Choosing moments to bound the energy of a seven-site cluster with nine bonds in the attractive Hubbard model

The seven sites have one orbital each, and the nine bonds are 1–2–…–7, 1–7, 2–6 and 3–6. The Hamiltonian is H = −t Σ hᵢⱼ + U Σ nᵢ↑nᵢ↓, where hᵢⱼ = Σσ (c†ᵢσ cⱼσ + h.c.) hops along a bond. Here t = 1 and U = −6, so energies are in units of t.

E₀ is the lowest energy of this finite lattice model with five electrons. Which of 11 families of constraints raise a lower bound on it most cheaply?

Bounds are rounded outwards (lower ones down, upper ones up), and in the table of candidates, shares between 1.5% and 2% are rounded down. Unless stated otherwise, gaps and percentages come from the printed numbers.

The one-electron levels are −2.773, −1.247, −0.480, 0, 0.445, 1.802 and 2.253, so five free electrons leave an open shell, with one in the orbital at −0.480, at a total of −8.52. With the interaction, the best determinant found gives E₀ ≤ −15.666, and a Lanczos vector of spin 1/2 over 735 determinants gives E₀ ≤ −16.556. Their difference, 0.890, serves as the correlation energy.

A ground state chosen with total Sᶻ = ½ makes the matrix ⟨A†B⟩ positive semidefinite for A, B in any list of operators, and has ⟨A†(Σnᵢ − 5)⟩ = ⟨A†(Sᶻ − ½)⟩ = 0, so the least ⟨H⟩ under these conditions is a lower bound. The first list has 1, cᵢσ, nᵢ, nᵢ↑nᵢ↓, cᵢ↑cᵢ↓, the spins Sᵢ and their adjoints. Operators that lead to an impossible sector are set to annihilate the state. Averaging over the symmetry (1↔4, 2↔3, 5↔7) leaves 159 unknown moments, and the bound is −20.521, which up to rounding is the free value plus U for two pairs. No state has the optimal moments found. They make site 1 empty, single and double with probabilities p₀ = 0.651, p₁ = 0.006 and p₂ = 0.343, for which Cauchy–Schwarz limits √(⟨h₁₂⟩² + ⟨h₁₇⟩²) to √(8p₁)(√p₀ + √p₂) = 0.31, yet they have √(0.888² + 1.262²) = 1.54.

At site 2 the equations of motion are
  [c₂↑, H] = −c₁↑ − c₃↑ − c₆↑ − 6n₂↓c₂↑,
  [n₂↓c₂↑, H] = −6n₂↓c₂↑ − (n₂↓c₁↑ − S⁻₂c₁↓ + c†₁↓c₂↑c₂↓) − (n₂↓c₃↑ − S⁻₂c₃↓ + c†₃↓c₂↑c₂↓) − (n₂↓c₆↑ − S⁻₂c₆↓ + c†₆↓c₂↑c₂↓).
They suggest some of these 11 candidates, each taken together with adjoints, spin-rotated images and i ↔ j:
- Hubbard operators: nᵢ↓cᵢ↑ on the 7 sites
- hops: Σσ c†ᵢσ cⱼσ on the 9 bonds
- spin-flip hops: c†ᵢ↑cⱼ↓ on the 9 bonds
- spin-dressed electrons: Sᶻᵢcⱼ↑ + S⁻ᵢcⱼ↓ on the 9 bonds
- charge-dressed electrons: nᵢcⱼ↑ on the 9 bonds
- pair-dressed holes: c†ⱼ↓cᵢ↑cᵢ↓ on the 9 bonds
- electron triples: cᵢ↑cᵢ↓cⱼ↑ on the 9 bonds
- spin-dressed Hubbard operators: Sᶻᵢ(nⱼ↓ − ½)cⱼ↑ + S⁻ᵢ(nⱼ↑ − ½)cⱼ↓ on the 9 bonds
- distant spin dressings: Sᶻᵢcₖ↑ + S⁻ᵢcₖ↓ on the 9 pairs i, k two bonds apart
- distant charge dressings: nᵢcₖ↑ on the 9 pairs i, k two bonds apart
- three-site density matrices: ρ ⪰ 0 on the 14 connected triples

Each round tries every candidate left. The table gives the share of the remaining gap that it closes, and in brackets the moments that it adds. Of those that close at least 2% and a third of the round's largest share, the best per added moment is kept. A row ends when its family is kept. We stop after six rounds. Figures for sets whose bounds aren't printed use unrounded values.

candidate | round 1 | round 2 | round 3 | round 4 | round 5 | round 6
Hubbard operators | 68% (66)
hops | 23% (127) | 0% (109) | 0% (92) | 0% (83) | <0.1% (60) | 0% (36)
spin-flip hops | 38% (236) | 0% (218) | <0.1% (199) | <0.1% (183) | 0.1% (160) | 0.3% (93)
spin-dressed electrons | 36% (276) | 13% (335) | 14% (512) | 12% (681) | 12% (834) | 9% (613)
charge-dressed electrons | 0% (251) | 33% (307)
pair-dressed holes | 0% (230) | 20% (302) | 37% (457)
electron triples | 0% (219) | 0% (199) | <0.1% (163) | 3% (76) | 1% (76) | 0.4% (76)
spin-dressed Hubbard operators | 7% (312) | 4% (335) | 3% (598) | 1.5% (800) | 2% (1015) | 4% (663)
distant spin dressings | 1.5% (272) | 14% (328) | 7% (559) | 4% (733) | 5% (828) | 10% (730)
distant charge dressings | 0% (250) | 20% (300) | 20% (341) | 17% (472)
three-site density matrices | 72% (1238) | 53% (1182) | 37% (1019) | 26% (862) | 30% (823)

round | added | moments | largest block | seconds for the kept set | E₀ ≥ | gap/correlation energy
1 | Hubbard operators | 225 | 11 | 0.1 | −17.806 | 140%
2 | charge-dressed electrons | 532 | 17 | 0.4 | −17.390 | 94%
3 | pair-dressed holes | 989 | 26 | 1.3 | −17.082 | 59%
4 | distant charge dressings | 1461 | 33 | 3.1 | −16.992 | 49%
5 | three-site density matrices | 2284 | 33 | 8.7 | −16.863 | 34%
6 | spin-dressed electrons | 2897 | 42 | 17 | −16.836 | 31%

The charge-dressed electrons work together with the Hubbard operators: they raise the bound by under 0.001 in round 1, but by 0.416 in round 2. Once the Hubbard operators are in, the gain from three-site density matrices falls from 2.863 to 0.659. Leaving one family out of the final set multiplies its gap by 1.87 (Hubbard operators), 1.41 (charge-dressed electrons), 1.37 (pair-dressed holes), 1.27 (distant charge dressings), 1.37 (three-site density matrices) and 1.10 (spin-dressed electrons).

Here are some uncertified moments of the optima found, beside the symmetry-averaged trial state's. Spin correlations are left out where the energy needn't fix them yet.

moment | round 1 | round 2 | round 6 | trial state
⟨n₁⟩ | 0.728 | 0.728 | 0.738 | 0.771
⟨n₂⟩ | 0.707 | 0.710 | 0.684 | 0.638
⟨n₅⟩ | 0.651 | 0.681 | 0.713 | 0.831
⟨n₆⟩ | 0.829 | 0.761 | 0.729 | 0.521
⟨n₁↑n₁↓⟩ | 0.275 | 0.268 | 0.277 | 0.293
⟨n₂↑n₂↓⟩ | 0.244 | 0.240 | 0.214 | 0.175
⟨n₅↑n₅↓⟩ | 0.243 | 0.252 | 0.261 | 0.321
⟨n₆↑n₆↓⟩ | 0.298 | 0.246 | 0.225 | 0.132
⟨h₁₂⟩ | 0.767 | 0.779 | 0.686 | 0.523
⟨h₁₇⟩ | 0.851 | 0.808 | 0.761 | 0.954
⟨h₂₃⟩ | 0.835 | 0.768 | 0.817 | 0.850
⟨h₂₆⟩ | 0.680 | 0.710 | 0.694 | 0.788
⟨h₅₆⟩ | 0.720 | 0.714 | 0.677 | 0.459
⟨S₁·S₂⟩ | – | – | −0.024 | −0.016
⟨S₁·S₇⟩ | – | – | −0.030 | −0.042
⟨S₂·S₃⟩ | – | – | −0.031 | −0.029
⟨S₂·S₆⟩ | – | – | −0.022 | −0.029

The mean occupations per one-electron orbital, each rounded on its own, are:

level | round 1 | round 2 | round 6 | trial state
−2.773 | 1.831 | 1.840 | 1.759 | 1.720
−1.247 | 1.348 | 1.428 | 1.458 | 1.495
−0.480 | 0.849 | 0.797 | 0.836 | 0.815
0.000 | 0.627 | 0.486 | 0.437 | 0.373
0.445 | 0.251 | 0.270 | 0.244 | 0.302
1.802 | 0.051 | 0.102 | 0.141 | 0.157
2.253 | 0.041 | 0.077 | 0.125 | 0.137

With the multipliers checked in interval arithmetic, the families kept give −16.836 ≤ E₀ ≤ −16.556. For other values of U, here is the bracket with the first list and Hubbard operators, and the share of it that one more family closes.

U | −8 | −2 | 1 | 2 | 4 | 8 | 16
E₀ ≤ | −20.092 | −10.567 | −7.765 | −7.164 | −6.318 | −5.438 | −4.786
E₀ ≥ | −21.514 | −11.011 | −7.881 | −7.505 | −7.063 | −6.620 | −6.261
hops | 0% | 0% | 0% | 0% | 0% | 0% | 0%
spin-flip hops | 0% | 0% | 0% | 0% | 0% | 0% | 0%
spin-dressed electrons | 14% | 19% | 53% | 56% | 57% | 57% | 54%
charge-dressed electrons | 36% | 31% | 28% | 24% | 22% | 23% | 25%
pair-dressed holes | 22% | 18% | 18% | 14% | 10% | 6% | 3%
electron triples | 0% | 0% | 0% | 0% | 0% | 0% | 0%
spin-dressed Hubbard operators | 6% | 5% | 14% | 15% | 16% | 22% | 31%
distant spin dressings | 12% | 26% | 57% | 57% | 52% | 43% | 30%
distant charge dressings | 20% | 26% | 29% | 22% | 16% | 12% | 8%
three-site density matrices | 58% | 41% | 36% | 40% | 45% | 51% | 58%